Ground state of 11 particles with the Coulomb repulsion 1/r in a hard-walled disc

11 identical classical particles are confined to the disc ρ ≤ 1 in 2 dimensions. Each of the 55 pairs adds v = 1/r, with r the straight-line distance. Enclose the lowest energy E₀ over all configurations.

Bounds are rounded outwards (lower ones down, upper ones up). Gaps come from the printed bounds.

The tangent in r² at r = 1.48 gives v ≥ 1.0135 − 0.15424r² (rounded outwards). All points lie in a ball of squared radius 1, so Σ_pairs r² ≤ 121, and E₀ ≥ 37.0. A regular 11-gon at ρ = 1 has the distances 0.563, 1.081, 1.511, 1.819, 1.98. Unrounded, they give v = 1.77473, 0.924828, 0.661595, 0.549673, 0.505142, so E₀ ≤ 48.5757.

The best of 600 numerical descents (11 mirror lines), with its particles grouped by ρ, and with distances and energies from the unrounded positions:
particles | ρ | azimuths φ (°) | nearest r | Σv within
11 | 1 | 0 33 65 98 131 164 196 229 262 295 327 | 0.563 | 48.5757
The total, verified and rounded up, gives E₀ ≤ 48.5757.

Let K(x, x′) = Σ_m K_m(ρ, ρ′) cos m(φ − φ′). If each K_m is a positive semidefinite form in a few functions of ρ, then Σ_ij K, with i = j included, is a sum of squares. Subtracting it and sharing the one-body terms among the pairs gives E₀ ≥ 55 min [v − 2K(x, x′) + W(x) + W(x′)] with W = −K(x, x)/10. With functions adapted to the trial configuration above, a semidefinite program picks K at sampled positions, and the minimum is then bounded rigorously on small cells that cover all positions. Its dual, the relaxed optimum, is a pair distribution that no configuration need have. The table gives its (uncertified) particle count and mean ρ. Gaps are relative to 11a|v′(a)| = 19.5, with a = 0.563 the median nearest distance.
functions for m = 0, 1, … | relaxed optimum | lower bound | gap | seconds
3 1 1 | 11 at 1 | 41.88 | 34% | 5.1
3 2 1 1 1 1 | 11 at 1 | 47.42 | 5.9% | 4.8
5 3 2 2 2 1 1 1 | 11 at 1 | 48.369 | 1.1% | 7.3
6 4 4 3 3 3 2 2 2 1 1 1 | 11 at 0.99 | 48.5732 | 0.013% | 6.4

A harmonic costs nothing on a thin ring where its own sum vanishes. On the trial's largest row, the unrounded angles give Σ_ij cos m(φ − φ′) = 0, 0, 0, 0, 0, 0, 0, 0, 0, 0, 121 for m = 1 to 11. Most of the best kernel's gap of 0.0025 is lost in passing from sampled positions to whole cells.

In all, 48.5732 ≤ E₀ ≤ 48.5757, a gap of 0.013% against the tangent's 59%.